Classical spins with compass and single-ion terms on the simple cubic lattice, with J₁, K₁, J₂ and A

The infinite simple cubic lattice consists of the integer points (x, y, z), with metric R² = x² + y² + z². Each site has a classical unit vector S in three dimensions, and each pair of class 1 has the energy J₁ S·S′ + K₁(n·S)(n·S′) and each pair of class 2 has the energy J₂ S·S′. For the separation (x, y, z) from S to S′, n is the shortest integer vector along it. Each site adds A S_z².

class | R² | example | pairs per site
1 | 1 | (0,0,0) to (1,0,0) | 3
2 | 2 | (0,0,0) to (1,1,0) | 6

Bound the ground-state energy per site, E₀, for (J₁, K₁, J₂, A) = (−5, 1, 2, −1), (3, −3, −1, −2), (−1, 1, −1, −1) and (−1, 5, −3, −3).

Lower bounds given as decimals are rounded down. Gaps come from the printed bounds.

The Luttinger–Tisza method relaxes |S| = 1 on every site to ⟨|S|²⟩ = 1 on average. The energy is then a quadratic form in Fourier modes, so E₀ ≥ min λ(k), where λ is the lowest eigenvalue of Λ = ½ Σ M e^(ik·r), summed over the separations r, with M the matrix of a bond S·MS′ (and twice the single-ion matrix at r = 0). Here k·r = ux + vy + wz. The nonzero upper entries are
Λ(x,x) = J₁(cos u + cos v + cos w) + K₁ cos u + 2J₂(cos u cos v + cos u cos w + cos v cos w)
Λ(y,y) = J₁(cos u + cos v + cos w) + K₁ cos v + 2J₂(cos u cos v + cos u cos w + cos v cos w)
Λ(z,z) = J₁(cos u + cos v + cos w) + K₁ cos w + 2J₂(cos u cos v + cos u cos w + cos v cos w) + A

Symmetric points of the zone, with some exact eigenvalues, are:
k₁ = (0°, 0°, 0°): 3J₁ + K₁ + 6J₂ (×2), 3J₁ + K₁ + 6J₂ + A
k₂ = (180°, 0°, 0°): J₁ − K₁ − 2J₂, J₁ + K₁ − 2J₂, J₁ + K₁ − 2J₂ + A
k₃ = (0°, 0°, 180°): J₁ − K₁ − 2J₂ + A, J₁ + K₁ − 2J₂ (×2)
k₄ = (180°, 180°, 0°): −J₁ − K₁ − 2J₂ (×2), K₁ + A − J₁ − 2J₂
k₅ = (180°, 0°, 180°): −J₁ − K₁ − 2J₂, A − J₁ − K₁ − 2J₂, K₁ − J₁ − 2J₂
k₆ = (180°, 180°, 180°): 6J₂ − 3J₁ − K₁ (×2), 6J₂ + A − 3J₁ − K₁

For (−5, 1, 2, −1), the largest singular value of M is 5 in class 1 and 2 in class 2, and the single-ion term is at least −1, so term by term E₀ ≥ −3·5 − 6·2 − 1 = −28.
In floating point, λ = −3, −10, −11, 0, −1, 25 at the symmetric points. The least found is −11, at k₃. A grid of N steps along each reciprocal period misses at most B(2π/N)²/8, where B sums bounds on Λ's second derivatives in those phases. With B = 39, the grids N = 8, 64, 8192 (refined only where needed, in interval arithmetic) each have the least λ = −11, and so prove E₀ ≥ −14.1, −11.047, −11.0001, in 0.1 s.
Collinear spins with periods (1,0,0), (0,1,0), (0,0,2), pointing along [0,0,1] at (0,0,0); [0,0,−1] at (0,0,1), have energies per site, coupling by coupling, of (−5, −1, −4, −1) and E = −11. So −11.0001 ≤ E₀ ≤ −11. Relative to the size of the upper bound, the gaps were 155% (terms) and 0.00091% (Luttinger–Tisza, all from the grid and rounding).

For (3, −3, −1, −2), the largest singular value of M is 3 in class 1 and 1 in class 2, and the single-ion term is at least −2, so term by term E₀ ≥ −3·3 − 6·1 − 2 = −17.
Here λ = −2, 0, 2, −6, −4, −14 at the symmetric points. The least found is −14, at k₆. With B = 21, the grids N = 8, 64, 8192 each have the least λ = −14, and so prove E₀ ≥ −15.7, −14.026, −14.0001.
Collinear spins with periods (1,1,0), (1,0,1), (0,1,1), pointing along [0,0,1] at (0,0,0); [0,0,−1] at (1,0,0), have energies (−9, 3, −6, −2) and E = −14. So −14.0001 ≤ E₀ ≤ −14. The gaps were 21% (terms) and 0.00071% (Luttinger–Tisza, all from the grid and rounding).

For (−1, 1, −1, −1), the largest singular value of M is 1 in class 1 and 1 in class 2, and the single-ion term is at least −1, so term by term E₀ ≥ −3·1 − 6·1 − 1 = −10.
Here λ = −9, 0, −1, 2, 1, −5 at the symmetric points. The least found is −9, at k₁. With B = 15, the grids N = 8, 64, 8192 each have the least λ = −9, and so prove E₀ ≥ −10.2, −9.019, −9.0001.
Parallel spins along (0,0,1) have energies (−3, 1, −6, −1) and E = −9. So −9.0001 ≤ E₀ ≤ −9. The gaps were 11% (terms) and 0.0011% (Luttinger–Tisza, all from the grid and rounding).

For (−1, 5, −3, −3), the largest singular value of M is 4 in class 1 and 3 in class 2, and the single-ion term is at least −3, so term by term E₀ ≥ −3·4 − 6·3 − 3 = −33.
Here λ = −19, 0, −3, 2, −1, −23 at the symmetric points. The least found is −23, at k₆. With B = 48, the grids N = 8, 64, 8192 each have the least λ = −23, and so prove E₀ ≥ −26.8, −23.058, −23.0001.
Collinear spins with periods (1,1,0), (1,0,1), (0,1,1), pointing along [0,0,−1] at (0,0,0); [0,0,1] at (1,0,0), have energies (3, −5, −18, −3) and E = −23. So −23.0001 ≤ E₀ ≤ −23. The gaps were 43% (terms) and 0.00043% (Luttinger–Tisza, all from the grid and rounding).